Stability against breakup of charges (−1, −2, +2, −2, +3) of masses (2, 2, 1.5, 1.5, 1) in a plane

Five point charges move in a continuous plane, with H = Σ pᵢ²/2mᵢ + Σᵢ<ⱼ qᵢqⱼ/rᵢⱼ and ħ = 1. Particles 1 to 5 have charges −1, −2, +2, −2, +3 and masses 2, 2, 1.5, 1.5, 1. E is the bottom of the spectrum, at zero total momentum. Labels such as 13 name groups of particles. Is there a bound state, and by how much?

All bounds are rounded outwards (lower ones down, upper ones up), with T rounded up. Percentages come from the printed numbers and, except the first trial function's, are rounded down.

By the HVZ theorem the continuum starts at the lowest breakup into two fragments. A trial energy proves binding only against lower bounds on those. A fragment with no attraction counts as 0, and a pair with attraction −g/r and ν = 1/mᵢ + 1/mⱼ has −2g²/ν. Triples are bounded below by a verified local energy (Barta) or by their pairs, and quadruples by a splitting into triples. Upper bounds come from Gaussians or from their own breakups. Rounded outwards:
13: g = 2, ν = 7/6, energy [−6.858, −6.857]
15: g = 3, ν = 1.5, energy −12
23: g = 4, ν = 7/6, energy [−27.429, −27.428]
25: g = 6, ν = 1.5, energy −48
34: g = 4, ν = 4/3, energy −24
45: g = 6, ν = 5/3, energy −43.2
123: [−27.545, −27.430], at least 0.0036% below its pair 23
125: [−51.243, −51.015], at least 6.2% below its pair 25
134: [−24.123, −24.007], at least 0.029% below its pair 34
135: [−12.029, −12.000], not shown to be below its pair 15
145: [−46.496, −46.234], at least 7.0% below its pair 45
234: [−29.420, −29.180], at least 6.3% below its pair 23
235: [−48.084, −48.000], not shown to be below its pair 25
245: [−63.439, −63.046], at least 31% below its pair 25
345: [−43.260, −43.200], not shown to be below its pair 45
1234: [−30.627, −29.180]
1235: [−59.258, −54.857]
1245: [−64.593, −63.046]
1345: [−54.698, −50.057]
2345: [−92.793, −79.489]

The breakups are:
fragments | their charges | energy
2345 + 1 | +1, −1 | [−92.793, −79.489]
125 + 34 | 0, 0 | [−75.243, −75.015]
145 + 23 | 0, 0 | [−73.925, −73.662]
134 + 25 | −1, +1 | [−72.123, −72.007]
123 + 45 | −1, +1 | [−70.745, −70.630]
245 + 13 | −1, +1 | [−70.297, −69.903]
1245 + 3 | −2, +2 | [−64.593, −63.046]
1235 + 4 | +2, −2 | [−59.258, −54.857]
1345 + 2 | +2, −2 | [−54.698, −50.057]
235 + 14 | +3, −3 | [−48.084, −48.000]
345 + 12 | +3, −3 | [−43.260, −43.200]
234 + 15 | −2, +2 | [−41.420, −41.180]
1234 + 5 | −3, +3 | [−30.627, −29.180]
135 + 24 | +4, −4 | [−12.029, −12.000]
124 + 35 | −5, +5 | 0
The lowest is 2345 + 1. If the lowest breakup has oppositely charged fragments, their 1/r tail binds them. So it's enough to get below the breakups whose fragments aren't oppositely charged, which lie at or above −75.243 (125 + 34). The fragments 2345 + 1 already do, so the system is bound whatever a trial function gives.

A first trial function is exp(−Σ aᵢⱼrᵢⱼ²), with a₁₃ = 0.084, a₁₅ = 0.78, a₂₃ = 0.12, a₂₅ = 25, a₃₄ = 14, a₄₅ = 0.14 and the rest zero. Its kinetic energy is Σaν ≈ (0.084 × 7/6 + 0.78 × 1.5 + 0.12 × 7/6 + 25 × 1.5 + 14 × 4/3 + 0.14 × 5/3) ≈ 57.8. Each ⟨1/r⟩ is √(2π/Ω), where Ω is the pair's resistance in a network of conductances aᵢⱼ: Ω₁₂ = 1.223, Ω₁₃ = 3.598, Ω₁₄ = 3.616, Ω₁₅ = 1.186, Ω₂₃ = 3.006, Ω₂₄ = 3.018, Ω₂₅ = 0.03988, Ω₃₄ = 0.07101, Ω₃₅ = 2.995, Ω₄₅ = 3.007. The potential energy is 2 × 2.267 − 2 × 1.321 + 2 × 1.318 − 3 × 2.302 − 4 × 1.446 + 4 × 1.443 − 6 × 12.55 − 4 × 9.407 + 6 × 1.448 − 6 × 1.446 ≈ −115.3. The total, about −57.5, is 38% short of −92.793.

Sums of such Gaussians, with every aᵢⱼ locally optimized as a random search adds terms, under a growing cap on their widths, give in ball arithmetic the upper bounds U. Margins are relative, and rounded down.
Gaussians | U | margin below −92.793 | below −79.489 (no proof) | seconds
1 | −58.3 | −37.2% | −26.7% | 0.1
4 | −71.6 | −22.9% | −9.93% | 0.5
12 | −74.3 | −20.0% | −6.53% | 1.5
35 | −82.232 | −11.4% | 3.45% | 3.0
100 | −83.213 | −10.4% | 4.68% | 7.4
300 | −83.455 | −10.1% | 4.98% | 30

The system is bound, as argued above. But U doesn't get below −92.793, so no least binding energy is proved. A separate splitting of H into triples gives E ≥ −108.09, so the binding energy is at most 28.7.

In the last trial state (⟨1/r⟩ is rounded so as to raise the energy, and ⟨r⟩ is uncertified):
pairs | qᵢqⱼ | ⟨1/r⟩ | ⟨r⟩ | ⟨r⟩ of the pair alone
12 | +2 | 4.7240 | 0.344 | –
13 | −2 | 5.5509 | 0.337 | 0.292
14 | +2 | 4.5423 | 0.355 | –
15 | −3 | 5.6476 | 0.336 | 0.250
23 | −4 | 9.6415 | 0.211 | 0.146
24 | +4 | 6.7295 | 0.232 | –
25 | −6 | 12.758 | 0.167 | 0.125
34 | −4 | 9.2039 | 0.215 | 0.167
35 | +6 | 5.8000 | 0.260 | –
45 | −6 | 11.196 | 0.187 | 0.139
Its potential energy is thus V ≤ −166.89, and its kinetic energy is found to be T ≤ 5.6624/m₁ + 31.377/m₂ + 20.626/m₃ + 24.526/m₄ + 34.836/m₅. For other masses the same state, best dilated, gives E ≤ −V²/(4T). That proves binding if it's below each breakup whose fragments don't have opposite charges, since a 1/r tail binds any that do. For a fragment of three or more, lighter particles keep the lower bound, and ones f times as heavy at worst multiply it by f. For example:
change | T | E ≤ | those breakups ≥ | verdict
m₁ × 0.8 | 84.165 | −82.73 | −75.25 (125 + 34) | bound
m₁ × 1.25 | 82.891 | −84.00 | −88.06 (125 + 34) | undecided
m₂ × 0.8 | 87.380 | −79.68 | −75.25 (125 + 34) | bound
m₂ × 1.25 | 80.320 | −86.69 | −88.06 (125 + 34) | undecided
m₃ × 0.8 | 86.895 | −80.13 | −72.58 (125 + 34) | bound
m₃ × 1.25 | 80.707 | −86.27 | −77.91 (125 + 34) | bound
m₄ × 0.8 | 87.545 | −79.53 | −73.93 (145 + 23) | bound
m₄ × 1.25 | 80.187 | −86.83 | −85.55 (145 + 23) | bound
m₅ × 0.8 | 92.167 | −75.54 | −75.25 (125 + 34) | bound
m₅ × 1.25 | 76.490 | −91.03 | −88.06 (125 + 34) | bound